Closed walks for free fermions on a graph of eleven sites and 14 bonds

Each site has one fermion mode, and the number of particles is free. Enclose the lowest eigenvalue E₀ of
  (a) H = (−c₁†c₂ + c₂†c₃ + c₂†c₄ + c₃†c₅ − c₃†c₆ − c₄†c₇ + c₄†c₈ − c₄†c₉ + c₅†c₆ − c₆†c₇ + c₆†c₁₀ + c₈†c₉ + c₉†c₁₀ − c₁₀†c₁₁ + h.c.)
  (b) H = (−c₁†c₂ − c₂†c₃ − c₂†c₄ − c₃†c₅ − c₃†c₆ − c₄†c₇ − c₄†c₈ − c₄†c₉ − c₅†c₆ − c₆†c₇ − c₆†c₁₀ − c₈†c₉ − c₉†c₁₀ − c₁₀†c₁₁ + h.c.) + c₂†c₂ + c₃†c₃ + c₄†c₄ + c₅†c₅ + c₆†c₆ + c₈†c₈ + c₉†c₉ + c₁₀†c₁₀

Bounds, including intermediate ones, are rounded outwards (lower ones down, upper ones up). Percentages come from the rounded numbers as printed.

(a) Let T be the one-particle matrix. Filling its negative levels gives E₀ = (tr T − S)/2, with S = tr |T|. S is bounded through the traces of powers of T, which are sums over closed walks. Here tr T = 0. Applied to each site's unit vector, T, T² and T³ give
  site 1 (and 11, in another order): (0, −1, 0, 0, 0, 0, 0, 0, 0, 0, 0), (1, 0, −1, −1, 0, 0, 0, 0, 0, 0, 0), (0, −3, 0, 0, −1, 1, 1, −1, 1, 0, 0)
  site 2 (and 10): (−1, 0, 1, 1, 0, 0, 0, 0, 0, 0, 0), (0, 3, 0, 0, 1, −1, −1, 1, −1, 0, 0), (−3, 0, 5, 6, −1, 2, 1, −1, 1, −2, 0)
  site 3 (and 9): (0, 1, 0, 0, 1, −1, 0, 0, 0, 0, 0), (−1, 0, 3, 1, −1, 1, 1, 0, 0, −1, 0), (0, 5, −2, −1, 4, −6, −2, 1, −2, 1, 1)
  site 4 (and 6): (0, 1, 0, 0, 0, 0, −1, 1, −1, 0, 0), (−1, 0, 1, 4, 0, 1, 0, −1, 1, −1, 0), (0, 6, −1, −2, 2, −2, −5, 5, −6, 2, 1)
  site 5 (and 8): (0, 0, 1, 0, 0, 1, 0, 0, 0, 0, 0), (0, 1, −1, 0, 2, −1, −1, 0, 0, 1, 0), (−1, −1, 4, 2, −2, 5, 1, 0, 1, −1, −1)
  site 7: (0, 0, 0, −1, 0, −1, 0, 0, 0, 0, 0), (0, −1, 1, 0, −1, 0, 2, −1, 1, −1, 0), (1, 1, −2, −5, 1, −5, 0, 1, −2, 1, 1)
Their squared norms add up to tr T² = 2 + 2·3 + 2·3 + 2·4 + 2·2 + 2 = 28, tr T⁴ = 2·3 + 2·14 + 2·15 + 2·22 + 2·9 + 10 = 136 and tr T⁶ = 2·14 + 2·82 + 2·93 + 2·140 + 2·55 + 64 = 832. By Hölder's inequality, √((tr T²)³/tr T⁴) ≤ S ≤ √(n tr T²) for n sites. That is √(28³/136) ≤ S ≤ √(11·28), or 12.7047 ≤ S ≤ 17.5500.

By the rows' sums of absolute values, every level has a size x between 0 and 4. Sum over the levels a polynomial that is nonnegative there, and whose only odd power is x:
  (2x − 3)²(4 − x)(x + 7) = −4x⁴ + 139x² − 363x + 252, so S ≤ (−4·136 + 139·28 + 252·11)/363 = 2040/121 ≤ 16.8596
  (2x² − 7x + 5)²(4x² + 28x + 59) = 16x⁶ − 272x⁴ + 2211x² − 3430x + 1475, so S ≤ (16·832 − 272·136 + 2211·28 + 1475·11)/3430 = 7779/490 ≤ 15.8756
  x(x − 2)²(4 − x)(x² + 8x + 18) = −x⁶ + 26x⁴ − 232x² + 288x, so S ≥ (832 − 26·136 + 232·28)/288 = 79/6 ≥ 13.1666
Finally, E₀ = −S/2.

Hence −7.9378 ≤ E₀ ≤ −6.5833, a gap of 21% of the upper bound's depth below the spectrum's mean (at 0). Numerically (uncertified) E₀ ≈ −7.6386, so the upper bound has 78% of the slack.

(b) Here tr T = 8. Applied to each site's unit vector, T, T² and T³ give
  site 1 (and 11): (0, −1, 0, 0, 0, 0, 0, 0, 0, 0, 0), (1, −1, 1, 1, 0, 0, 0, 0, 0, 0, 0), (1, −4, 2, 2, −1, −1, −1, −1, −1, 0, 0)
  site 2 (and 10): (−1, 1, −1, −1, 0, 0, 0, 0, 0, 0, 0), (−1, 4, −2, −2, 1, 1, 1, 1, 1, 0, 0), (−4, 9, −8, −9, 2, 1, 1, 2, 2, −2, 0)
  site 3 (and 9): (0, −1, 1, 0, −1, −1, 0, 0, 0, 0, 0), (1, −2, 4, 1, −1, −1, 1, 0, 0, 1, 0), (2, −8, 8, 2, −4, −6, 0, −1, −2, 2, −1)
  site 4 (and 6): (0, −1, 0, 1, 0, 0, −1, −1, −1, 0, 0), (1, −2, 1, 5, 0, 1, −1, −1, −1, 1, 0), (2, −9, 2, 10, −2, 0, −6, −5, −6, 1, −1)
  site 5 (and 8): (0, 0, −1, 0, 1, −1, 0, 0, 0, 0, 0), (0, 1, −1, 0, 3, −1, 1, 0, 0, 1, 0), (−1, 2, −4, −2, 5, −5, 1, 0, −1, 2, −1)
  site 7: (0, 0, 0, −1, 0, −1, 0, 0, 0, 0, 0), (0, 1, 1, −1, 1, −1, 2, 1, 1, 1, 0), (−1, 1, 0, −6, 1, −6, 2, 1, 0, 1, −1)
So tr T² = 2 + 2·4 + 2·4 + 2·5 + 2·3 + 2 = 36, tr T⁴ = 2·4 + 2·30 + 2·26 + 2·36 + 2·14 + 12 = 232 and tr T⁶ = 2·30 + 2·260 + 2·198 + 2·292 + 2·82 + 82 = 1806. By Hölder's inequality, √(36³/232) ≤ S ≤ √(11·36), or 14.1810 ≤ S ≤ 19.8998.

Now x ≤ 5:
  (2x − 3)²(5 − x)(x + 8) = −4x⁴ + 187x² − 507x + 360, so S ≤ (−4·232 + 187·36 + 360·11)/507 = 9764/507 ≤ 19.2584
  (x² − 4x + 3)²(x² + 8x + 19) = x⁶ − 23x⁴ + 235x² − 384x + 171, so S ≤ (1806 − 23·232 + 235·36 + 171·11)/384 = 6811/384 ≤ 17.7370
  x(2x − 5)²(5 − x)(8x² + 80x + 225) = −32x⁶ + 1300x⁴ − 18125x² + 28125x, so S ≥ (32·1806 − 1300·232 + 18125·36)/28125 ≥ 14.5312
Finally, E₀ = (8 − S)/2.

Hence −4.8685 ≤ E₀ ≤ −3.2656, a gap of 22% of the upper bound's depth below the spectrum's mean (at 4). Numerically E₀ ≈ −4.4279, so the upper bound has 73% of the slack.